The magnetization curve of the spin-½ Heisenberg dimerized J₁–J₂ chain

Each cell n ∈ ℤ has spins aₙ and bₙ of length ½ (ħ = 1), and

H = H₀ − h Sᶻ_total, with H₀ = Σₙ [aₙ·bₙ + 1.5 bₙ·aₙ₊₁ − 2 (aₙ·aₙ₊₁ + bₙ·bₙ₊₁)].

Bound M, the ground state's Sᶻ per cell, for h ≥ 0.

Bounds on energies, M and h are rounded outwards (lower ones down, upper ones up). Widths come from the printed bounds.

Let e(h) be the ground-state energy per cell. At h = 0.6, the translates of

K = −0.15 a₁·b₁ + 1.15 a₂·b₂ + 0.75 b₁·a₂ + 0.75 b₂·a₃ − 2.25 a₁·a₂ + 0.25 a₂·a₃ − 2 b₁·b₂ + 0.25 aᶻ₁ − 0.7 aᶻ₂ − 0.15 aᶻ₃ − 0.2 bᶻ₁ − 0.4 bᶻ₂

add up to H. The lowest sectors of K begin at −1.495 for total Sᶻ = −3/2 (5 states), −2.1492 for −½ (10), −2.148 for ½ (10) and −1.867 for 3/2 (5). So e(0.6) ≥ −2.150.

Below, L ≤ e comes in the same way from clusters of up to nine spins, with the best added operator that cancels between translates. These are separate certificates, which are not printed, and L(0.6) = −2.023 improves on the bound from K. A matrix-product state with ⟨H₀⟩ ≤ ε and magnetization m (both rounded safely) gives e ≤ U = ε − hm, rounded up. Reversing all spins shows that M ≥ 0 for h > 0. A ground state at h is a trial state at h′, so (h′ − h)M ≤ U(h) − L(h′), and the best h′ on each side gives the last column. A cluster certificate proves M = 1 for h > 2.501.

h | ε | m | U | L | proved M
0 | −1.9706 | 0 | −1.9706 | −2.016 | within ±0.088
0.2 | −1.9706 | 0 | −1.9706 | −2.016 | 0 to 0.14
0.4 | −1.9549 | 0.0505 | −1.9751 | −2.016 | 0 to 0.20
0.6 | −1.9279 | 0.1042 | −1.9904 | −2.023 | 0 to 0.26
0.8 | −1.8856 | 0.1646 | −2.0172 | −2.052 | 0.003 to 0.33
1 | −1.8258 | 0.2309 | −2.0567 | −2.092 | 0.08 to 0.39
1.2 | −1.7472 | 0.3023 | −2.1099 | −2.146 | 0.14 to 0.46
1.4 | −1.6478 | 0.3787 | −2.1779 | −2.214 | 0.21 to 0.55
1.6 | −1.5253 | 0.4603 | −2.2617 | −2.29 | 0.28 to 0.62
1.8 | −1.3763 | 0.5479 | −2.3625 | −2.396 | 0.37 to 0.70
2 | −1.1955 | 0.6429 | −2.4813 | −2.507 | 0.47 to 0.80
2.2 | −0.9722 | 0.7492 | −2.6204 | −2.642 | 0.56 to 0.89
2.4 | −0.6752 | 0.878 | −2.7824 | −2.798 | 0.70 to 0.97
2.6 | −0.375 | 1 | −2.975 | −2.975 | 1

The trial states stay at m ≈ 0 from h = 0 to 0.2, but with U − L up to 0.0454 there, M is held only loosely. The trial state at h = 0 has, averaged over n, ⟨aₙ·bₙ⟩ = −0.355, ⟨bₙ·aₙ₊₁⟩ = −0.488, ⟨aₙ·aₙ₊₁⟩ = 0.221 and ⟨bₙ·bₙ₊₁⟩ = 0.221.

At h = 0.2, the rows 0 and 0.6 give (−2.016 + 1.9706)/0.2 ≤ M ≤ (−1.9706 + 2.023)/0.4. That interval depends on the cluster (a run of sites in the order a₁, b₁, a₂, …) as follows. The row a₁…a₃ beats the −2.150 of K on the same cluster, because K has only simple weights and no other added operator.

best of up to three clusters of each length, by the sum of both L | L(0) | L(0.6) | M(0.2) | width, as a part of saturation | time
a₁…b₂ | −2.259 | −2.259 | 0 to 0.73 | 73% | 0.07 s
a₁…a₃ | −2.105 | −2.124 | 0 to 0.39 | 39% | 0.1 s
a₁…b₃ | −2.105 | −2.105 | 0 to 0.34 | 34% | 0.1 s
a₁…a₄ | −2.045 | −2.047 | 0 to 0.20 | 20% | 0.2 s
a₁…b₄ | −2.045 | −2.045 | 0 to 0.19 | 19% | 0.5 s
first table (up to 9 spins) | −2.016 | −2.023 | 0 to 0.14 | 14% | 5 s

The rounded table can't prove an exactly flat plateau, but it limits how wide one can be. A state of magnetization M has ⟨H₀⟩ ≥ L + hM for every row of the first table. To be a ground state it must lie at or below every trial energy, which is possible only between the fields listed here for chosen values of M.

M | ⟨H₀⟩ ≥ | lowest h | highest h
0 | −2.016 | 0 | (−1.8856 + 2.016)/0.1646 ≤ 0.80
1/2 | −1.49 | (−1.49 + 1.7472)/(0.5 − 0.3023) ≥ 1.30 | (−1.1955 + 1.49)/(0.6429 − 0.5) ≤ 2.07